Band bottom of a rectangular array of antidots with plane group p2gg

A particle in the infinite continuum has H = −∇²/(4π²) + V. The cell is spanned by perpendicular vectors of lengths 1 and 1.25. With centres in fractional coordinates, V = 1 in discs of radius 0.14 centred at (0, 1/2) and (1/2, 0); V = 1 in discs of radius 0.07 centred at (0.15, 0.85), (0.35, 0.35), (0.65, 0.65) and (0.85, 0.15); and V = 0 elsewhere. Bound its least energy E₀.

Bounds are rounded outwards (lower ones down, upper ones up), and each term in a sum's upper bound is rounded up. Percentage widths come from the printed numbers.

The discs fill f = 2×π×0.14²/1.25 ≈ 0.09852 and 4×π×0.07²/1.25 ≈ 0.04926 of the cell. So ⟨V⟩ ≈ 0.14778, its variance is σ² ≈ 0.12594, and 0 ≤ E₀ ≤ 0.1478. Wave vectors are listed in the reciprocal basis, so exp(2πi G·r) is periodic for integers G = (h, j), and |G|² = h² + 0.64j². The ground state is periodic, and every wave but the constant has kinetic energy t = |G|² ≥ 0.64. Temple's bound is ⟨V⟩ − σ²/(0.64 − ⟨V⟩) ≥ −0.109, no better than min V. Capping all those t at 0.64 lowers H to 0.64 + V minus 0.64 times the projector on the constant. So E is a lower bound if 0.64 + V − E is positive, with harmonic mean at least 0.64. At E = 0.0598 that mean is 1/(0.09852/1.5802 + 0.04926/1.5802 + 0.85222/0.5802) ≈ 0.64006.

The Fourier coefficients are V(G) = Σ V f F S, where F = 2J₁(x)/x at x = 2π|G| × radius, and S is the mean of exp(−2πi G·r) over the centres. Let w sum |V(G)|² over a set of equivalent G, so that by Parseval the w total σ². Among the first shells, it vanishes for (0, 1), (1, 0) and (0, 3). Off the constant, H ≥ t, so by the Schur complement any E below 0.64 with Σ w/(t − E) ≤ ⟨V⟩ − E is a lower bound. Try E = 0.1156, with F and w calculated from unrounded values:

G | count | t | x | F | S | w | w/(t − 0.1156) ≤
(1, 1) | 4 | 1.64 | 1.13, 0.56 | 0.850, 0.961 | −1, 0.345 | 0.018141 | 0.01191
(0, 2) | 2 | 2.56 | 1.41, 0.70 | 0.772, 0.939 | 1, −0.309 | 0.007628 | 0.00313
(1, 2) | 4 | 3.56 | 1.66, 0.83 | 0.693, 0.916 | 0, 0.769 | 0.00483 | 0.00141
(2, 0) | 2 | 4 | 1.76, 0.88 | 0.660, 0.906 | 1, −0.309 | 0.00525 | 0.00136
(2, 1) | 4 | 4.64 | 1.89, 0.95 | 0.614, 0.892 | 0, 0.769 | 0.00457 | 0.00102

The remaining 0.08552, or 68% of σ², has t ≥ 6.56 and adds at most 0.01328. The total, 0.03211, is under ⟨V⟩ − E ≥ 0.03218, so E₀ ≥ 0.1156, which beats 0.0598.

Now keep all waves below t = Λ, and write [g] for a function's matrix in them. Schur's bound subtracts ([V²] − [V]²)/(Λ − E) from [V]. Capping the kinetic energy at Λ replaces [V] by [1/(Λ + V − E)]⁻¹ − Λ + E, since a positive g is at least [1/g]⁻¹. Either way, E is a lower bound if t plus that matrix has no eigenvalue below E.

waves | Λ | Ritz (upper) | Schur | capped | width/(⟨V⟩ − E₀) | time
1 | 0.640 | 0.148 | −0.038 | 0.059 | 426% | 3 ms
9 | 2.56 | 0.138 | 0.097 | 0.107 | 149% | 3 ms
23 | 6.56 | 0.133 | 0.120 | 0.121 | 58% | 4 ms
71 | 18.6 | 0.1276 | 0.1258 | 0.1258 | 8.6% | 10 ms
199 | 51.6 | 0.12696 | 0.12666 | 0.12667 | 1.4% | 53 ms
603 | 153 | 0.126911 | 0.126842 | 0.126842 | 0.33% | 0.8 s

So 0.126842 ≤ E₀ ≤ 0.126911. The table's percentages take ⟨V⟩ − E₀ as 0.020869. From 71 waves on, the width falls about as Λ^−1.5. The Ritz state has kinetic energy 0.018, and 6.4% and 4.6% of its weight in the two sets of discs, which fill 9.9% and 4.9%.

Second-order perturbation theory has Σw/t ≈ 0.01106 + 0.00298 + 0.00136 + 0.00131 + 0.00098, plus at most 0.01304. Its energy, in [0.1170, 0.1301], isn't placed on either side of E₀ by these bounds.

At other strengths:

V scaled by | ⟨V⟩ | capped, one wave | E₀ from 199 waves
−1 | −0.1478 | −0.5364 | [−0.17796, −0.17755]
0.25 | 0.0369 | 0.0274 | [0.03545, 0.03548]
1 | 0.1478 | 0.0598 | [0.12667, 0.12696]
4 | 0.5911 | 0.0830 | [0.3594, 0.3626]